Counting the levels of a Cornell potential with a softened coupling for bottomonium

In the continuum in three dimensions, H = −0.2∇² + V(r), in GeV and GeV⁻¹, for two quarks of mass 5, with V(r) = −0.6(1 − e^(−r))/r + 0.16r. For E = 1, 0.8 and 0.5, limit the number N(ℓ) of levels below E with angular momentum ℓ, and the total Σ(2ℓ + 1)N(ℓ).

Limits and their constants are rounded outwards to the digits shown (lower ones down, upper ones up), before being turned into whole counts. The tables' limits and the percentages come from the printed numbers.

In t = ln r, N(ℓ) counts the levels of −d²/dt² − q below −λ², where λ = ℓ + ½ and q = r²(E − V)/0.2. At E = 1, q = r(3 + 5r − 0.8r² − 3e^(−r)), which peaks at r ≈ 4.5 and vanishes at 6.80. As q ≤ 41.72 ≤ 6.5², only ℓ ≤ 5 can count (Hardy). Each nodal interval needs its own share of ∫q₊^p dt, where q₊ = max(q, 0) (Bargmann for p = 1, otherwise Glaser–Martin–Grosse–Thirring):
∫q₊ dt ≈ 49.155, times 1/2, gives N ≤ 24.58/λ
∫q₊² dt ≈ 1385.5, times 3/16, gives N ≤ 259.8/λ³
∫q₊⁴ dt ≈ 1663500, times 945/8192, gives N ≤ 191900/λ⁷
∫√q₊ dt ≈ 11.663, times 2/π, gives N ≤ 7.43, as V is monotonic (Calogero–Cohn)
Solvable wells in t, with y ∝ r^b, give both limits. Morse's c + A(2y − y²) has ⌈(√A − √(λ² − c))/|b| − ½⌉ levels. A negative count means none. Interval arithmetic proves:
(a) Aimed at ℓ = 4, y = (r/4.5)² allows q ≥ −0.33 + 42(2y − y²), so N ≥ ⌈2.740 − √(λ² + 0.33)/2⌉.
(b) Aimed at ℓ = 0, y = (r/4.6)² allows q ≥ 41(2y − y²), so N ≥ ⌈2.701 − λ/2⌉.
(c) Aimed at ℓ = 0, y = (r/4.5)^(3/2) allows q ≤ 42(2y − y²), so N ≤ ⌈3.821 − 2λ/3⌉.
The table has the three integral limits that depend on λ, which are to be rounded down, and the lettered ones, which are to be rounded up. Then come the range that all the limits prove, Calogero and Cohn's included, and the true N from a validated node count.
ℓ | p=1 | p=2 | p=4 | (a) | (b) | (c) | proved | N
0 | 49.2 | 2080 | 24600000 | 2.35 | 2.45 | 3.49 | 3–4 | 3
1 | 16.4 | 76.98 | 11300 | 1.93 | 1.95 | 2.83 | 2–3 | 3
2 | 9.84 | 16.7 | 315 | 1.45 | 1.45 | 2.16 | 2–3 | 2
3 | 7.03 | 6.06 | 29.9 | 0.96 | 0.95 | 1.49 | 1–2 | 2
4 | 5.47 | 2.86 | 5.14 | 0.47 | 0.45 | 0.83 | 1 | 1
5 | 4.47 | 1.57 | 1.27 | −0.03 | −0.05 | 0.16 | 0–1 | 1
The total, 56, is bracketed by 3 + 6 + 10 + 7 + 9 = 35 and 4 + 9 + 15 + 14 + 9 + 11 = 62. For ℓ ≤ 5, Bargmann alone allows 280, and all the integrals 134. Numerically, as λ rises from ½, N drops at λ ≈ 2.23, 3.95 and 5.63. These have Σλ ≈ 11.81 and Σλ³ ≈ 251.2, which are 48% and 97% of their Lieb–Thirring limits, 24.58 and 259.8.

At E = 0.8, q = r(3 + 4r − 0.8r² − 3e^(−r)), which peaks at r ≈ 3.7 and vanishes at 5.66. As q ≤ 25.07 ≤ 5.5², only ℓ ≤ 4 can count. The integrals are about 29.709, 504.01, 218720 and 9.0767, so N ≤ 14.86/λ, 94.51/λ³, 25240/λ⁷ and 5.78.
(a) Aimed at ℓ = 3, y = (r/3.5)^(3/2) allows q ≥ −10.56 + 35(2y − y²), so N ≥ ⌈3.444 − 2√(λ² + 10.56)/3⌉.
(b) Aimed at ℓ = 0, y = (r/3.7)² allows q ≥ 25(2y − y²), so N ≥ ⌈2.000 − λ/2⌉.
(c) Aimed at ℓ = 0, y = (r/3.7)^(3/2) allows q ≤ 0.07 + 25(2y − y²), so N ≤ ⌈17/6 − 2√(λ² − 0.07)/3⌉.
ℓ | p=1 | p=2 | p=4 | (a) | (b) | (c) | proved | N
0 | 29.8 | 757 | 3240000 | 1.25 | 1.75 | 2.56 | 2–3 | 3
1 | 9.91 | 28.1 | 1480 | 1.05 | 1.25 | 1.85 | 2 | 2
2 | 5.95 | 6.05 | 41.4 | 0.71 | 0.75 | 1.18 | 1–2 | 2
3 | 4.25 | 2.21 | 3.93 | 0.26 | 0.25 | 0.51 | 1 | 1
4 | 3.31 | 1.04 | 0.68 | −0.26 | −0.25 | −0.16 | 0 | 0
The total, 26, is bracketed by 2 + 6 + 5 + 7 = 20 and 3 + 6 + 10 + 7 = 26.

At E = 0.5, q = r(3 + 2.5r − 0.8r² − 3e^(−r)), which peaks at r ≈ 2.6 and vanishes at 4.04. As q ≤ 10.07 ≤ 3.5², only ℓ ≤ 2 can count. The integrals are about 11.991, 81.859, 5734.7 and 5.7678, so N ≤ 5.996/λ, 15.35/λ³, 661.6/λ⁷ and 3.68.
(a) Aimed at ℓ = 0, y = (r/2.6)² allows q ≥ 10(2y − y²), so N ≥ ⌈1.081 − λ/2⌉.
(b) Aimed at ℓ = 0, y = (r/2.6)^(3/2) allows q ≤ 0.07 + 10(2y − y²), so N ≤ ⌈1.609 − 2√(λ² − 0.07)/3⌉.
ℓ | p=1 | p=2 | p=4 | (a) | (b) | proved | N
0 | 11.992 | 123 | 84700 | 0.83 | 1.33 | 1–2 | 2
1 | 3.998 | 4.55 | 38.8 | 0.33 | 0.63 | 1 | 1
2 | 2.40 | 0.99 | 1.09 | −0.17 | −0.04 | 0 | 0
The total, 5, is bracketed by 1 + 3 = 4 and 2 + 3 = 5.